A ground-state mean from energy bounds: a compass model in a field on an infinite chain of corner-sharing squares

Each site has a spin ½ with Pauli matrices X, Y, Z, and a string is a product of these. H is the sum of h over all shifts of the site numbers by multiples of 3. Its ground-state energy is e₀ for each copy of h. Enclose ⟨O⟩ in any ground state that those shifts leave unchanged, for
  (a) h = −Y₁Y₂ − Z₁Z₃ − X₂X₄ − X₃X₄ − Z₁ − Z₂ − 2Z₃
    O = Z₁ + Z₂ + Z₃
  (b) h = −2X₁X₂ − 2Z₁Z₃ − 2Y₂Y₄ − 2X₃X₄ − X₁ − 2X₂ − 2X₃
    O = Z₁Z₃

Bounds are rounded outwards (lower ones down, upper ones up). Percentages come from the rounded numbers as printed.

(a) For an upper bound, start from the state with Z₁ = Z₂ = Z₃ = 1, repeated every three sites. With c = cos θ and s = sin θ, U = exp(iθG/2) has U†PU = cP + i·sPG if P anticommutes with G. Apply U, with all its repeats, in turn for
  G = X₁Y₂, c₁ = 24/25, s₁ = 7/25
  G = Y₂X₄, c₂ = 24/25, s₂ = −7/25
  G = Y₃X₄, c₃ = 40/41, s₃ = −9/41
Only products of the fixed strings have nonzero means in the starting state, so ⟨Y₁Y₂⟩ = s₁c₂c₃ = 1344/5125, ⟨Z₁Z₃⟩ = c₁c₂c₃² = 36864/42025, ⟨X₂X₄⟩ = −c₁s₂ = 168/625, ⟨X₃X₄⟩ = −s₃ = 9/41, ⟨Z₁⟩ = c₁c₂c₃ = 4608/5125, ⟨Z₂⟩ = c₁c₂ = 576/625, ⟨Z₃⟩ = c₃ = 40/41. This gives ⟨h⟩ = −1344/5125 − 36864/42025 − 168/625 − 9/41 − 4608/5125 − 576/625 − 2·(40/41) ≤ −5.3996.

From here on, consider only states that H's shifts leave unchanged, so that a string and its shifts have the same mean. If K = h + λO has ⟨K⟩ ≥ L in every such state, then in a ground state λ⟨O⟩ is at least L minus the trial energy.

For λ = 1/2, K = −Y₁Y₂ − Z₁Z₃ − X₂X₄ − X₃X₄ − (1/2)Z₁ − (1/2)Z₂ − (3/2)Z₃. On any set of mutually anticommuting strings P, Σ⟨P⟩² ≤ 1, because the operator Σ⟨P⟩P has the mean Σ⟨P⟩² and squares to that same number. These inequalities can be added with weights. The weighted sets
  3 × {Y₁Y₂, X₂X₄, Z₂}
  8 × {X₃X₄, Z₃}
  1 × {X₂X₄, Y₄Y₅, Z₄}
  2 × {X₃X₄, Y₄Y₅, Z₄}
  6 × {X₂X₄, Y₄Y₅, Z₄Z₆}
add up to 12⟨Y₁Y₂⟩² + 6⟨Z₁Z₃⟩² + 10⟨X₂X₄⟩² + 10⟨X₃X₄⟩² + 3⟨Z₁⟩² + 3⟨Z₂⟩² + 8⟨Z₃⟩² ≤ 20. By Cauchy–Schwarz, with each squared coupling divided by its coefficient in that sum,
  ⟨K⟩² ≤ 20·(1/12 + 1/6 + 1/10 + 1/10 + (1/4)/3 + (1/4)/3 + (9/4)/8) = 431/24,
so ⟨O⟩ ≥ (−√(431/24) + 5.3996)/(1/2) ≥ 2.323.

For λ = −2, K = −Y₁Y₂ − Z₁Z₃ − X₂X₄ − X₃X₄ − 3Z₁ − 3Z₂ − 4Z₃. The weighted sets
  3 × {Y₁Y₂, X₂X₄, Z₂}
  4 × {X₃X₄, Z₃}
  1 × {X₂X₄, Y₄Y₅, Z₄}
  2 × {X₃X₄, Y₄Y₅, Z₄}
  1 × {X₂X₄, Y₄Y₅, Z₄Z₆}
add up to 7⟨Y₁Y₂⟩² + ⟨Z₁Z₃⟩² + 5⟨X₂X₄⟩² + 6⟨X₃X₄⟩² + 3⟨Z₁⟩² + 3⟨Z₂⟩² + 4⟨Z₃⟩² ≤ 11. By Cauchy–Schwarz,
  ⟨K⟩² ≤ 11·(1/7 + 1 + 1/5 + 1/6 + 9/3 + 9/3 + 16/4) = 26587/210,
so ⟨O⟩ ≤ (√(26587/210) − 5.3996)/2 ≤ 2.927.

Hence 2.323 ≤ ⟨O⟩ ≤ 2.927, which is 10% of [−3, 3]. Numerically (uncertified, on a ring of 12 sites) ⟨O⟩ ≈ 2.775.

(b) For an upper bound, start from the state with X₁ = X₂ = X₃ = 1, repeated every three sites. Apply U, with all its repeats, in turn for
  G = Z₂Y₄, c₁ = 40/41, s₁ = −9/41
  G = Z₁Y₃, c₂ = 40/41, s₂ = 9/41
Then ⟨X₁X₂⟩ = c₁²c₂ = 64000/68921, ⟨Z₁Z₃⟩ = s₂ = 9/41, ⟨Y₂Y₄⟩ = −s₁c₂ = 360/1681, ⟨X₃X₄⟩ = c₁c₂² = 64000/68921, ⟨X₁⟩ = c₁c₂ = 1600/1681, ⟨X₂⟩ = c₁ = 40/41, ⟨X₃⟩ = c₂ = 40/41. This gives ⟨h⟩ = −2·(64000/68921) − 2·(9/41) − 2·(360/1681) − 2·(64000/68921) − 1600/1681 − 2·(40/41) − 2·(40/41) ≤ −9.4359.

For λ = 3/2, K = −2X₁X₂ − (1/2)Z₁Z₃ − 2Y₂Y₄ − 2X₃X₄ − X₁ − 2X₂ − 2X₃. The weighted sets
  2 × {Z₁Z₃, X₃}
  2 × {Y₂Y₄, X₂}
  2 × {Y₂Y₄, X₃X₄, Z₄Z₆}
  2 × {Y₂Y₄, X₄X₅, Z₄Z₆}
  1 × {Y₂Y₄, Z₄Z₆, X₄}
add up to 2⟨X₁X₂⟩² + 7⟨Z₁Z₃⟩² + 7⟨Y₂Y₄⟩² + 2⟨X₃X₄⟩² + ⟨X₁⟩² + 2⟨X₂⟩² + 2⟨X₃⟩² ≤ 9. By Cauchy–Schwarz,
  ⟨K⟩² ≤ 9·(4/2 + (1/4)/7 + 4/7 + 4/2 + 1 + 4/2 + 4/2) = 2421/28,
so ⟨O⟩ ≥ (−√(2421/28) + 9.4359)/(3/2) ≥ 0.091.

For λ = −3/2, K = −2X₁X₂ − (7/2)Z₁Z₃ − 2Y₂Y₄ − 2X₃X₄ − X₁ − 2X₂ − 2X₃. The weighted sets
  2 × {Z₁Z₃, X₃}
  2 × {Y₂Y₄, X₂}
  2 × {Y₂Y₄, X₃X₄, Z₄Z₆}
  2 × {Y₂Y₄, X₄X₅, Z₄Z₆}
  1 × {Y₂Y₄, Z₄Z₆, X₄}
add up to 2⟨X₁X₂⟩² + 7⟨Z₁Z₃⟩² + 7⟨Y₂Y₄⟩² + 2⟨X₃X₄⟩² + ⟨X₁⟩² + 2⟨X₂⟩² + 2⟨X₃⟩² ≤ 9. By Cauchy–Schwarz,
  ⟨K⟩² ≤ 9·(4/2 + (49/4)/7 + 4/7 + 4/2 + 1 + 4/2 + 4/2) = 2853/28,
so ⟨O⟩ ≤ (√(2853/28) − 9.4359)/(3/2) ≤ 0.439.

Hence 0.091 ≤ ⟨O⟩ ≤ 0.439, which is 17% of [−1, 1]. Numerically ⟨O⟩ ≈ 0.218.